Glauber dynamics of a soft Widom–Rowlinson mixture on the sawtooth chain

Every site of the sawtooth chain (each base site has 2 base bonds and 2 slanted bonds; each tip site has 2 slanted bonds) has a particle A or B, or none (0). A configuration's weight has a factor 0 per base bond that joins A to B, 1/2 per slanted bond that joins A to B and 1/5 per particle on tip sites. At rate 1 each site is redrawn given the rest. Bound the generator's least nonzero decay rate Δ, for all large periodic systems whose length is a multiple of 6 cells.

All bounds and ranges are rounded outwards (lower limits down, upper ones up). The percentage width comes from the printed bounds.

Dobrushin's bound. A one-site difference between two coupled copies heals at rate 1. It spreads to a neighbour no faster than its influence, the total variation by which it changes that neighbour's law. So Δ ≥ 1 − Σ influence. Throughout, outside neighbours are treated as independent, even if shared or adjacent, which only adds cases. A site's law, as one neighbour (the partner) changes, with one row for each value of its odds, up to symmetry:
other neighbours | odds A:0:B without the partner | odds if the partner is A, 0, B | influence
base site, base bond (largest only):
base 0, slanted AB | 1:2:1 | 1:2:0, 1:2:1, 0:2:1 | 1/3
base 0, slanted 00 | 1:1:1 | 1:1:0, 1:1:1, 0:1:1 | 1/2
base 0, slanted A0 | 2:2:1 | 1:1:0, 2:2:1, 0:2:1 | 1/2
base 0, slanted AA | 4:4:1 | 1:1:0, 4:4:1, 0:4:1 | 1/2
base A, slanted AA | 1:1:0 | 1:1:0, 1:1:0, 0:1:0 | 1/2
base site, slanted bond:
base AB, slanted A | 0:1:0 | 0:1:0, 0:1:0, 0:1:0 | 0
base 00, slanted 0 | 1:1:1 | 2:2:1, 1:1:1, 1:2:2 | 1/5
base 00, slanted A | 2:2:1 | 4:4:1, 2:2:1, 1:2:1 | 7/36
base AA, slanted B | 1:2:0 | 1:2:0, 1:2:0, 1:4:0 | 2/15
base AA, slanted A | 1:1:0 | 1:1:0, 1:1:0, 1:2:0 | 1/6
tip site, slanted bond:
slanted 0 | 1:5:1 | 2:10:1, 1:5:1, 1:10:2 | 1/13
slanted A | 2:10:1 | 4:20:1, 2:10:1, 1:10:1 | 23/300
Here weighting base and tip sites 5:2 multiplies each term by the neighbour's weight over the site's, and 1 − max(2·1/2 + (4/5)·1/13, 5·1/5) is −4/65, so it fails.

Pairs. Minus the generator is a sum H of projectors hₓ = 1 − (conditional average over site x), which commute unless adjacent, so H² ≥ H + Σ{h,h′} over bonds. Also {h,h′} ≥ −c(th + h′/t) for any t > 0, with c the two sites' maximal correlation given the rest. The largest distinct values:
bond | their odds without each other | joint weights | c²
base | 1:1:0, 1:4:4 | [[1,4,0], [1,4,4], [0,0,0]] | 2/9
base | 1:1:0, 0:1:1 | [[0,1,0], [0,1,1], [0,0,0]] | 1²/(1·2·2·1) = 1/4
base | 4:4:1, 1:4:4 | [[1,4,0], [1,4,4], [0,1,1]] | 0.210
base | 2:2:1, 1:1:1 | [[2,2,0], [2,2,2], [0,1,1]] | 0.213
slanted | 2:2:1, 1:5:1 | [[4,20,2], [4,20,4], [1,10,2]] | 0.0132
slanted | 2:2:1, 1:10:2 | [[4,40,4], [4,40,8], [1,20,4]] | 0.0121
slanted | 1:1:1, 2:10:1 | [[4,20,1], [4,20,2], [2,20,2]] | 0.0124
slanted | 1:1:1, 1:5:1 | [[2,10,1], [2,10,2], [1,10,2]] | 1/65
So c ≤ 1/2 on base bonds and 0.1241 on slanted bonds. Then weighting base and tip sites 4:1 multiplies each term by the neighbour's weight over the site's, and 1 − max(2·1/2 + (1/2)·0.1241, 8·0.1241) is about −0.062, so it fails.

Clusters. A semidefinite program shares the products in H² among the bonds and the connected sets of k sites, so that each set's Σb{h,h′} + Σah is ≥ 0 for every boundary. Then Δ ≥ 1 − Σa, summed over the sets that contain a site, amid neighbours that do not exclude each other.
k | shapes | boundary cases | Δ ≥ (each a constant) | Δ ≥ (each a depends on the neighbours) | unknowns in the latter | seconds
2 | 2 | 102 | fails (≈ −0.058) | fails (≈ −0.0014) | 60 | 0.1
3 | 4 | 874 | 0.138 | 0.213 | 302 | 6
Without the positive products of non-neighbours, k = 3 gives 0.0839.

Upper bound. Δ ≤ ⟨H²⟩/⟨H⟩ for any test function. Take Σεₓuₓ, with u = 1, 0, −1 on A, 0, B and ε of one sign, of size 3:1 on base and tip sites. With dₓ = hₓuₓ, the ratio is 1 + 2Σ_bonds Re(ε*ε′)⟨dd′⟩/Σ_sites |ε|²⟨d²⟩. Each average lies between its extremes over all boundary conditions of a surrounding patch:
patch | ⟨d²⟩ base | ⟨d²⟩ tip | ⟨dd′⟩ base | ⟨dd′⟩ slanted | Δ ≤
7 sites (0.02 s) | 0.297 to 0.387 | 0.227 to 0.233 | −0.143 to −0.087 | −0.0263 to −0.0194 | 0.516
10 sites (0.04 s) | 0.315 to 0.335 | 0.23 to 0.233 | −0.11 to −0.093 | −0.0225 to −0.0209 | 0.408
12 sites (0.2 s) | 0.324 to 0.333 | 0.2312 to 0.2318 | −0.105 to −0.098 | −0.0223 to −0.0216 | 0.374
Per cell, the last is 1 + (−18·0.098 − 12·0.0216)/(9·0.333 + 0.2318). So 0.213 ≤ Δ ≤ 0.374, a width of 43% of the upper bound.